Moment hierarchy for the spin-5/2 Heisenberg model on the rectangular lattice, J = (1, 0.5)

Spins 5/2 sit on the infinite rectangular lattice (a square lattice of coupled chains). Its 2D cell has one site (A), and A(1,0) is A shifted by (1,0) cells. Each cell's two bonds form two symmetry classes:
class 1, J₁ = 1: A–A(1,0) (making chains)
class 2, J₂ = 0.5: A–A(0,1) (making chains)
H = Σ J Sᵢ·Sⱼ counts each bond once, with ħ = 1. Bound the ground-state energy per site, e.

Bounds and proved ranges are rounded outwards (lower ends down, upper ends up), and a tiny safety margin can shift even round values. Gaps and percentages come from the printed numbers.

Let c₁, c₂ be the means of ⟨S·S⟩ over each class. Then e = c₁ + 0.5 c₂. Squares give a first bound. Their four-spin terms cancel by S×S = iS, and an unbonded pair is given its extreme S·S.
Let S be A's spin, and L₁ the sum over A(1,0), A(−1,0) and L₂ the sum over A(0,1), A(0,−1). For U = −8.3 S − 2.5 L₁ − 1.2 L₂ + iS×(L₁ + 0.5 L₂) and V = 20.6 + S·(L₁ + 0.5 L₂),
  0 ≤ U†·U + V² = 1027.1475 + 93.3 S·L₁ + 47.37 S·L₂ + 15L₁² + 14.75 L₁·L₂ + 3.6275 L₂².
On average S·L₁ = 2c₁, S·L₂ = 2c₂, L₁² ≤ 30, L₁·L₂ ≤ 25 and L₂² ≤ 30, so 186.6 c₁ + 94.74 c₂ ≥ −1954.7225.
Multiplying by 0.005278 gives e ≥ −10.31703 + R, with the remainder R = 0.01513 c₁ − 0.00004 c₂ (rounded away from zero). Since c₁ ≥ −35/4 and c₂ ≤ 25/4, R ≥ −0.13264. So e ≥ −10.4497.

Any state bounds e from above. These repeat a unit along the given cell vectors, perhaps with commuting or disjoint gates on top, so that interval arithmetic can evaluate them on the infinite lattice.
optimized unit | repeated by | e ≤
two unentangled spins | (1,1) (1,−1) | −9.375 + 10⁻⁶
two spins with 4 commuting gates exp(−iθSᶻSᶻ), one a bond, in local axes | (1,1) (1,−1) | −9.9126
three 6-site clusters | (3,3) (3,−3) | −9.7701
one 6-site and one 4-site cluster joined by four 2-site gates | (3,−1) (1,3) | −9.8809

The matrix ⟨P†Q⟩ over any list of operators is positive semidefinite in every state. A ground state averaged over symmetries keeps its energy, so entries can be equated under translations and 4 point operations, and many vanish or coincide by spin symmetries and time reversal. Optimizing over the remaining entries, or moments, is a semidefinite program, whose dual certificate is verified in interval arithmetic. The list is centred on A, with 1 included, and reach is the sum of an operator's sites' distances from the centre, in bonds. For example, with A, A(1,0), A(0,1) as sites 0 to 2, the matrix's real part, summed over components, includes
P \ Q | S₀ | S₁ | S₂ | iS₀×S₁ | iS₀×S₂
S₀ | 35/4 | c₁ | c₂ | −c₁ | −c₂
S₁ | c₁ | 35/4 | ⟨S₁·S₂⟩ | c₁ | 0
S₂ | c₂ | ⟨S₁·S₂⟩ | 35/4 | 0 | c₂
iS₀×S₁ | −c₁ | c₁ | 0 | 1225/16 − c₁ − ⟨(S₀·S₁)²⟩ | (35/4)⟨S₁·S₂⟩ − Re⟨(S₀·S₁)(S₀·S₂)⟩
iS₀×S₂ | −c₂ | 0 | c₂ | (35/4)⟨S₁·S₂⟩ − Re⟨(S₀·S₁)(S₀·S₂)⟩ | 1225/16 − c₂ − ⟨(S₀·S₂)²⟩

rung | operators added (how many) | moments | e ≥ | relative gap to −9.9126 | uncertified c₁, c₂ | seconds
1 | Sᵢ to reach 1 (5) | 5 | −13.1251 | 32% | −8.75, −8.75 | <0.1
2 | Sᵢ to reach 6 (85) | 90 | −13.1251 | 32% | −8.75, −8.75 | <0.1
3 | Sᵢ·Sⱼ on bonds to reach 7 (64) | 188 | −13.1251 | 32% | −8.75, −8.75 | 0.1
4 | Sᵢ×Sⱼ on bonds to reach 7 (64) | 371 | −10.1290 | 2.2% | −6.93, −6.39 | 0.6
5 | rank-2 SᵢSⱼ on bonds to reach 7 (64) | 371 | −10.1289 | 2.2% | −6.94, −6.39 | 0.8
6 | products of spins two steps apart to reach 2 (42) | 671 | −10.0984 | 1.9% | −6.92, −6.35 | 1
7 | three-spin products to reach 4 (88) | 1365 | −10.0777 | 1.7% | −6.91, −6.34 | 4
8 | Sᵢ to reach 8 (145); Sᵢ·Sⱼ on bonds to reach 15 (256); Sᵢ×Sⱼ on bonds to reach 11 (144); rank-2 SᵢSⱼ on bonds to reach 15 (256); products of spins two steps apart to reach 6 (282); three-spin products to reach 5 (136) | 4889 | −10.0662 | 1.5% | −6.90, −6.34 | 80
Rank 2 is the symmetric traceless part of the tensor product, and pairs two steps apart get all three products. Three-spin products live on connected triples, as Sᵢ(Sⱼ·Sₖ) and Sᵢ·(Sⱼ×Sₖ). The levels of a two-arm star require 2c₁ ≥ −15, but rungs 1, 2 and 3 have −17.50, −17.50 and −17.50. Rung 4 has −13.86.

Starting from rung 7's −10.0777, each group of operators is either dropped or extended by one shell, and the extensions' gains were used to choose rung 8:
operators | e ≥ if dropped | next reach (how many) | moments | e ≥ if extended
Sᵢ | −10.1377 | 7 (113) | 1542 | −10.0758
Sᵢ·Sⱼ on bonds | −10.0839 | 9 (100) | 1466 | −10.0777
Sᵢ×Sⱼ on bonds | −10.1316 | 9 (100) | 1565 | −10.0747
rank-2 SᵢSⱼ on bonds | −10.0777 | 9 (100) | 1666 | −10.0777
products of spins two steps apart | −10.0884 | 4 (138) | 1713 | −10.0756
three-spin products | −10.0984 | 5 (136) | 1893 | −10.0768
Dropping Sᵢ costs most, 0.06 or 36% of that rung's gap. Of the extensions that were run, that of Sᵢ×Sⱼ on bonds gains most, 0.003 or 1.8% of that rung's gap.

Rung 8 raises the −10.4497 worked out above to −10.0662, with a separate certificate that isn't printed. So −10.0662 ≤ e ≤ −9.9126, which is 0.5376 to 0.6912 below the unentangled state's −9.375. Quantum Monte Carlo on 900 sites at temperature 1/20 gives an uncertified −10.0424 ± 0.0022, 15% of the way from the lower bound to the upper. Minimizing and maximizing a mean under rung 7 and e ≤ −9.9126 bounds it too.
symmetry-averaged mean | rung 8, uncertified | best trial state | proved range
c₁ | −6.898 | −6.761 | −7.123 to −6.507
c₂ | −6.337 | −6.303 | −6.810 to −5.581
S·S on A–A(1,1) (2 steps) | 5.915 | not run | 5.306 to 6.195
S·S on A–A(2,0) (2 steps) | 5.911 | not run | 5.117 to 6.216
S·S on A–A(2,1) (3 steps) | −5.769 | not run | −6.350 to −4.849
S·S on A–A(1,2) (3 steps) | −5.670 | not run | −6.345 to −4.144
S·S on A–A(2,2) (4 steps) | 5.609 | not run | not run

At other values of the spin S, rung 7 and a state with commuting gates, its repeating unit and angles chosen afresh for each row, give these bounds, beside the rung's uncertified means, all divided by S²:
S | e/S² ≥ | e/S² ≤ | relative gap | c₁ | c₂ | S·S on A–A(1,1)
1/2 | −2.1561 | −1.9894 | 8.4% | −1.65 | −1.02 | 0.75
1 | −1.8018 | −1.7253 | 4.4% | −1.29 | −1.02 | 0.86
3/2 | −1.6935 | −1.6463 | 2.9% | −1.18 | −1.02 | 0.91
2 | −1.6423 | −1.6083 | 2.1% | −1.13 | −1.02 | 0.93
3 | −1.5930 | −1.5713 | 1.4% | −1.09 | −1.01 | 0.96